Building Bazley's bound for ¹Σg⁺, ³Σu⁺ and ¹Σu⁺ in Li₂H⁵⁺ (line, R = 1 bohr)

Two electrons move in the continuum around fixed nuclei: Li(1), H and Li(2) lie on a line in that order, with spacing R, where R = 1. In atomic units Ĥ = h₁ + h₂ + 1/r₁₂, with h = −∇²/2 − 3/r_Li(1) − 1/r_H − 3/r_Li(2). Energies omit the nuclear repulsion, 2·3/1 + 9/2 = 10.5. The point group is D∞h, of whose rotations about the z axis only multiples of 45° are used to sort the states. In each of the sectors ¹Σg⁺ (totally symmetric), ³Σu⁺ (transforming like z) and ¹Σu⁺, the levels are E₀ ≤ E₁ ≤ …, with each multiplet counted once. Which configurations carry the lower bound on E₀?

Bounds are rounded outwards (lower ones down, upper ones up). Gaps and percentages come from the printed numbers.

The states of h below −1.12 are counted by the eigenvalues above 1 of its Birman–Schwinger kernel. Expanding that in 1950 Sturmians, with a bound on the rest, shows that eigenvalue number 32 is at most 0.966, so there are only 31: 6×σg + 5×σu + 4×πu + 2×πg + 2×δg + δu + φu. Gaussian orbitals |i⟩ approximate those, and σg + πg + πu + 2×σu more, marked °, allow for correlation. Bounds on their residuals prove h ≥ Σ eᵢ|i⟩⟨i| − 1.12(1 − P), where P projects on all 38. These are the main ones used below, with their radius about the centre of charge, their mean inverse distance from each kind of centre (which shows where they sit) and their e:

orbital | √⟨r²⟩ | ⟨1/r_Li(1)⟩ | ⟨1/r_H⟩ | e
1σg | 1.03 | 1.65 | 1.23 | −7.253
1σu | 1.11 | 1.81 | 1.01 | −6.914
2σg | 1.05 | 1.14 | 1.61 | −4.212
1πu | 1.39 | 0.75 | 0.90 | −3.514
3σg | 2.0 | 0.64 | 0.67 | −2.862
2σu | 2.2 | 0.65 | 0.55 | −2.573
5σg | 3.5 | 0.37 | 0.40 | −1.583
4σu | 3.9 | 0.36 | 0.34 | −1.422
7σg° | 2.2 | 1.36 | 0.80 | −0.668
6σu° | 2.5 | 0.98 | 0.84 | −0.486
7σu° | 2.0 | 1.74 | 0.93 | −0.117

Without repulsion a configuration has its bare energy, the sum of its e. A state with an electron outside P is only known to lie above −7.253 − 1.12 = −8.373, a ceiling on every bound from these orbitals. Bazley's projection restores part of the repulsion: by Cauchy–Schwarz, 1/r₁₂ is at least the operator that is (Q r₁₂ Q)⁻¹ on a set Q of configurations and 0 elsewhere, so that replacement lowers every level. A bound is set either by an eigenvalue of the matrix inside Q or by something left outside. Q starts from the lowest configuration. Each later step adds the lowest one outside if that holds the bound down, and otherwise the one that gains most at that step. The first few give a certificate: with their bare energies D on a diagonal and a rounded matrix M ≥ Q r₁₂ Q, completing squares in D + M⁻¹ − x leaves as many negative ones as there are eigenvalues below x. That is done with the exact M⁻¹ and shown rounded, without terms under 0.0005, and rounding M and x can leave it a little below the table's row for the same configurations. The conclusions use each table's last row, and not these short certificates.

¹Σg⁺ has 7·8/2 (σg⊗σg) + 7·8/2 (σu⊗σu) + 5·6/2 (πu⊗πu) + 3·4/2 (πg⊗πg) + 2·3/2 (δg⊗δg) + 1·2/2 (δu⊗δu) + 1·2/2 (φu⊗φu) = 82 configurations. From above, 256 correlated Gaussians give −13.6969, which leaves 0.8091 to recover from bare (1σg)².

added to Q | its bare energy | bound set by | E₀ ≥ | recovered
(1σg)² | −7.253 − 7.253 = −14.506 | (1σu)² | −13.828 | 83.8%
(1σu)² | −6.914 − 6.914 = −13.828 | Q's matrix | −13.748 | 93.7%
1σg 2σg | −7.253 − 4.212 = −11.465 | Q's matrix | −13.740 | 94.7%
1σg 3σg | −7.253 − 2.862 = −10.115 | Q's matrix | −13.732 | 95.7%
1σg 7σg° | −7.253 − 0.668 = −7.921 | Q's matrix | −13.728 | 96.2%
1σg 5σg | −7.253 − 1.583 = −8.836 | Q's matrix | −13.724 | 96.7%
(1πu)² | −3.514 − 3.514 = −7.028 | Q's matrix | −13.723 | 96.8%
all 82 |  | Q's matrix | −13.712 | 98.1%

For the first three, with x = −13.741:

rows of M | rows of M⁻¹, to four decimals | diagonal of D + M⁻¹ − x
1.288  −0.583  0.147 | 0.9626  0.4154  0.0161 | 0.1976
−0.583  1.366  −0.390 | 0.4154  0.9815  0.2527 | 0.8945
0.147  −0.390  1.273 | 0.0161  0.2527  0.8611 | 3.1371

The quadratic form is about 3.137(v₃ + 0.005v₁ + 0.081v₂)² + 0.874(v₂ + 0.474v₁)² + 0.0013v₁². Outside Q nothing is below 1σg 3σg at −10.115, so E₀ ≥ −13.741, against the table's −13.740.

³Σu⁺ has 7·7 (σg⊗σu) + 5·3 (πu⊗πg) + 2·1 (δg⊗δu) = 66 configurations. From above, 128 correlated Gaussians give −13.6064, which leaves 0.5606 to recover from bare 1σg 1σu.

added to Q | its bare energy | bound set by | E₀ ≥ | recovered
1σg 1σu | −7.253 − 6.914 = −14.167 | Q's matrix | −13.645 | 93.1%
1σu 2σg | −6.914 − 4.212 = −11.126 | Q's matrix | −13.626 | 96.5%
1σu 3σg | −6.914 − 2.862 = −9.776 | Q's matrix | −13.624 | 96.9%
1σg 2σu | −7.253 − 2.573 = −9.826 | Q's matrix | −13.622 | 97.2%
1σg 6σu° | −7.253 − 0.486 = −7.739 | Q's matrix | −13.620 | 97.6%
1σg 4σu | −7.253 − 1.422 = −8.675 | Q's matrix | −13.619 | 97.8%
2σg 2σu | −4.212 − 2.573 = −6.785 | Q's matrix | −13.618 | 97.9%
all 66 |  | Q's matrix | −13.614 | 98.6%

For the first three, with x = −13.624:

rows of M | rows of M⁻¹, to four decimals | diagonal of D + M⁻¹ − x
1.914  −0.356  −0.143 | 0.5491  0.1282  0.0370 | 0.0061
−0.356  1.525  0.000 | 0.1282  0.6857  0.0086 | 3.1837
−0.143  0.000  2.121 | 0.0370  0.0086  0.4740 | 4.3220

The quadratic form is about 4.322(v₃ + 0.009v₁ + 0.002v₂)² + 3.184(v₂ + 0.040v₁)² + 0.0006v₁². Outside Q nothing is below 1σg 2σu at −9.826, so E₀ ≥ −13.624.

¹Σu⁺ has 7·7 (σg⊗σu) + 5·3 (πu⊗πg) + 2·1 (δg⊗δu) = 66 configurations. From above, 256 correlated Gaussians give −12.4942, which leaves 1.6728 to recover from bare 1σg 1σu.

added to Q | its bare energy | bound set by | E₀ ≥ | recovered
1σg 1σu | −7.253 − 6.914 = −14.167 | Q's matrix | −12.830 | 79.9%
1σu 2σg | −6.914 − 4.212 = −11.126 | Q's matrix | −12.793 | 82.1%
1σg 2σu | −7.253 − 2.573 = −9.826 | Q's matrix | −12.780 | 82.9%
1σu 3σg | −6.914 − 2.862 = −9.776 | Q's matrix | −12.763 | 83.9%
1σu 7σg° | −6.914 − 0.668 = −7.582 | Q's matrix | −12.754 | 84.5%
1σg 7σu° | −7.253 − 0.117 = −7.370 | Q's matrix | −12.744 | 85.1%
1σg 6σu° | −7.253 − 0.486 = −7.739 | Q's matrix | −12.735 | 85.6%
all 66 |  | Q's matrix | −12.636 | 91.5%

For the first three, with x = −12.783:

rows of M | rows of M⁻¹, to four decimals | diagonal of D + M⁻¹ − x
0.749  −0.195  0.149 | 1.4046  0.2087  −0.0761 | 0.0206
−0.195  1.247  −0.179 | 0.2087  0.8422  0.0530 | 2.4992
0.149  −0.179  2.259 | −0.0761  0.0530  0.4519 | 3.4089

The quadratic form is about 3.409(v₃ − 0.022v₁ + 0.016v₂)² + 2.498(v₂ + 0.084v₁)² + 0.0013v₁². Outside Q nothing is below 1σu 3σg at −9.776, so E₀ ≥ −12.783, against the table's −12.780.

Taking out of the full Q every configuration with an orbital of one symmetry lowers the bounds by:

orbitals | ¹Σg⁺ | ³Σu⁺ | ¹Σu⁺
σg | 0.794 (to bare (1σg)²) | 0.553 (to bare 1σg 1σu) | 1.531 (to bare 1σg 1σu)
σu | 0.116 (to bare (1σu)²) | 0.553 (to bare 1σg 1σu) | 1.531 (to bare 1σg 1σu)
πu | 0.005 | 0.001 | 0.031
πg | 0.001 | 0.001 | 0.031
δg | under 0.001 | under 0.001 | under 0.001
δu | under 0.001 | under 0.001 | under 0.001
φu | under 0.001 | unused | unused

The full bounds took 31 s. In the vector that attains each (uncertified), the slack comes from the projected repulsion and from replacing h by e. Those two parts reach from the unrounded bound up to that vector's own true energy, and so need not add up to the gap to the Gaussians' upper bound. That gap is also given relative to the ionization energy (the ion's ground energy, from a separate trial function, less this level's upper bound: −7.251 + 13.696 = 6.445 for ¹Σg⁺, −7.251 + 13.606 = 6.355 for ³Σu⁺, −7.251 + 12.494 = 5.243 for ¹Σu⁺).

sector | leading weights | true − projected repulsion | ⟨h₁ + h₂⟩ − bare | gap
¹Σg⁺ | (1σg)² 0.778, (1σu)² 0.219, 1σg 2σg 0.0011 | 0.6502 − 0.6378 = 0.0124 | 0.0046 | 0.0151 (0.23%)
³Σu⁺ | 1σg 1σu 0.998, 1σu 2σg 0.0017 | 0.5500 − 0.5471 = 0.0029 | 0.0043 | 0.0076 (0.12%)
¹Σu⁺ | 1σg 1σu 0.981, 1σu 2σg 0.011, 1σg 2σu 0.0024 | 1.6125 − 1.4548 = 0.1577 | 0.0086 | 0.1418 (2.7%)